The curvature of the energy in N for the spin-1/2 XXZ model on a trigonal bipyramid

The bonds ⟨ij⟩ are 1–2, 1–3, 1–4, 1–5, 2–3, 2–4, 2–5, 3–4, 3–5. H = Σ J [Δ SᵢᶻSⱼᶻ − SᵢˣSⱼˣ − SᵢʸSⱼʸ], in the sector whose total Sᶻ is N below its maximum. With E(N) the lowest eigenvalue, is G = E(N + 1) + E(N − 1) − 2E(N) positive?
  (a) N = 2; J = 4; Δ = 3
  (b) N = 2; J = 4; Δ = 1/2
  (c) N = 2; J = 4; Δ = 2

Bounds are rounded outwards (lower ones down, upper ones up). Percentages come from the rounded numbers as printed.

(a) Take N = 1. No off-diagonal element is positive, so by Perron–Frobenius some ground state is nonnegative and has every symmetry. Up to the site permutations (1 2 3), (1 2) and (4 5), the amplitudes (with their weights) are ψ₁ on ↓↑↑↑↑ (3), ψ₂ on ↑↑↑↓↑ (2). The weight w counts the configurations that share an amplitude. H is symmetric for the squared norm Σ wψ², and ⟨H⟩ = Σ wψ(Hψ)/Σ wψ². On the amplitudes, H acts as
  (Hψ)₁ = −ψ₁ − 4ψ₂
  (Hψ)₂ = −6ψ₁ + 9ψ₂
For any positive ψ, the lowest level is a weighted average of the entry-by-entry ratios Hψ/ψ, as the overlap of ψ with that nonnegative ground state shows. So the least ratio is a lower bound (Barta), while ⟨H⟩ is an upper bound. ψ = (2, 1) gives Hψ = (−6, −3), and the ratios are all equal, so E(1) = −3.

Take N = 2. The amplitudes (with their weights) are ψ₁ on ↓↓↑↑↑ (3), ψ₂ on ↓↑↑↓↑ (6), ψ₃ on ↑↑↑↓↓ (1). Now
  (Hψ)₁ = −13ψ₁ − 8ψ₂
  (Hψ)₂ = −4ψ₁ − 7ψ₂ − 2ψ₃
  (Hψ)₃ = −12ψ₂ − 9ψ₃
ψ = (37, 20, 29) gives Hψ = (−641, −346, −501), with ratios of about −17.32, −17.3, −17.28. The least gives E(2) ≥ −641/37 ≥ −17.3244, and ⟨H⟩ = (−71151 − 41520 − 14529)/(4107 + 2400 + 841) ≤ −17.3108.

Take N = 3. The amplitudes (with their weights) are ψ₁ on ↓↓↓↑↑ (1), ψ₂ on ↓↓↑↓↑ (6), ψ₃ on ↓↑↑↓↓ (3). Now
  (Hψ)₁ = −9ψ₁ − 12ψ₂
  (Hψ)₂ = −2ψ₁ − 7ψ₂ − 4ψ₃
  (Hψ)₃ = −8ψ₂ − 13ψ₃
ψ = (29, 20, 37) gives Hψ = (−501, −346, −641), with ratios of about −17.28, −17.3, −17.32. The least gives E(3) ≥ −641/37 ≥ −17.3244, and ⟨H⟩ = (−14529 − 41520 − 71151)/(841 + 2400 + 4107) ≤ −17.3108.

Hence G ≥ −17.3244 − 3 − 2·(−17.3108) = 14.2972 and G ≤ −17.3108 − 3 − 2·(−17.3244) = 14.338, a range of 0.29% of the uncertified numerical value 14.311. So G > 0, and at any chemical potential μ strictly between −14.3108 and −0.0136, E − μN is lower at N = 2 than at 1 or 3.

(b) Take N = 1. Up to the site permutations (1 2 3), (1 2) and (4 5), the amplitudes (with their weights) are ψ₁ on ↓↑↑↑↑ (3), ψ₂ on ↑↑↑↓↑ (2). Now
  (Hψ)₁ = −(7/2)ψ₁ − 4ψ₂
  (Hψ)₂ = −6ψ₁ + (3/2)ψ₂
ψ = (4, 3) gives Hψ = (−26, −39/2), and the ratios are all equal, so E(1) = −13/2.

Take N = 2. The amplitudes (with their weights) are ψ₁ on ↓↓↑↑↑ (3), ψ₂ on ↓↑↑↓↑ (6), ψ₃ on ↑↑↑↓↓ (1). Now
  (Hψ)₁ = −(11/2)ψ₁ − 8ψ₂
  (Hψ)₂ = −4ψ₁ − (9/2)ψ₂ − 2ψ₃
  (Hψ)₃ = −12ψ₂ − (3/2)ψ₃
ψ = (39, 31, 36) gives Hψ = (−925/2, −735/2, −426), with ratios of about −11.86, −11.85, −11.83. The least gives E(2) ≥ −925/78 ≥ −11.8590, and ⟨H⟩ = (−108225/2 − 68355 − 15336)/(4563 + 5766 + 1296) ≤ −11.8540.

Take N = 3. The amplitudes (with their weights) are ψ₁ on ↓↓↓↑↑ (1), ψ₂ on ↓↓↑↓↑ (6), ψ₃ on ↓↑↑↓↓ (3). Now
  (Hψ)₁ = −(3/2)ψ₁ − 12ψ₂
  (Hψ)₂ = −2ψ₁ − (9/2)ψ₂ − 4ψ₃
  (Hψ)₃ = −8ψ₂ − (11/2)ψ₃
ψ = (36, 31, 39) gives Hψ = (−426, −735/2, −925/2), with ratios of about −11.83, −11.85, −11.86. The least gives E(3) ≥ −925/78 ≥ −11.8590, and ⟨H⟩ = (−15336 − 68355 − 108225/2)/(1296 + 5766 + 4563) ≤ −11.8540.

Hence G ≥ −11.859 − 6.5 − 2·(−11.854) = 5.349 and G ≤ −11.854 − 6.5 − 2·(−11.859) = 5.364, a range of 0.28% of the numerical value 5.354. So G > 0, and at any chemical potential μ strictly between −5.354 and −0.005, E − μN is lower at N = 2 than at 1 or 3.

(c) Take N = 1. Up to the site permutations (1 2 3), (1 2) and (4 5), the amplitudes (with their weights) are ψ₁ on ↓↑↑↑↑ (3), ψ₂ on ↑↑↑↓↑ (2). Now
  (Hψ)₁ = −2ψ₁ − 4ψ₂
  (Hψ)₂ = −6ψ₁ + 6ψ₂
ψ = (12, 7) gives Hψ = (−52, −30), with ratios of about −4.33, −4.29. The least gives E(1) ≥ −13/3 ≥ −4.3334, and ⟨H⟩ = (−1872 − 420)/(432 + 98) = −1146/265 ≤ −4.3245.

Take N = 2. The amplitudes (with their weights) are ψ₁ on ↓↓↑↑↑ (3), ψ₂ on ↓↑↑↓↑ (6), ψ₃ on ↑↑↑↓↓ (1). Now
  (Hψ)₁ = −10ψ₁ − 8ψ₂
  (Hψ)₂ = −4ψ₁ − 6ψ₂ − 2ψ₃
  (Hψ)₃ = −12ψ₂ − 6ψ₃
ψ = (19, 12, 16) gives Hψ = (−286, −180, −240), with ratios of about −15.05, −15, −15. The least gives E(2) ≥ −286/19 ≥ −15.0527, and ⟨H⟩ = (−16302 − 12960 − 3840)/(1083 + 864 + 256) ≤ −15.0258.

Take N = 3. The amplitudes (with their weights) are ψ₁ on ↓↓↓↑↑ (1), ψ₂ on ↓↓↑↓↑ (6), ψ₃ on ↓↑↑↓↓ (3). Now
  (Hψ)₁ = −6ψ₁ − 12ψ₂
  (Hψ)₂ = −2ψ₁ − 6ψ₂ − 4ψ₃
  (Hψ)₃ = −8ψ₂ − 10ψ₃
ψ = (16, 12, 19) gives Hψ = (−240, −180, −286), with ratios of about −15, −15, −15.05. The least gives E(3) ≥ −286/19 ≥ −15.0527, and ⟨H⟩ = (−3840 − 12960 − 16302)/(256 + 864 + 1083) ≤ −15.0258.

Hence G ≥ −15.0527 − 4.3334 − 2·(−15.0258) = 10.6655 and G ≤ −15.0258 − 4.3245 − 2·(−15.0527) = 10.7551, a range of 0.84% of the numerical value 10.701. So G > 0, and at any chemical potential μ strictly between −10.6924 and −0.0269, E − μN is lower at N = 2 than at 1 or 3.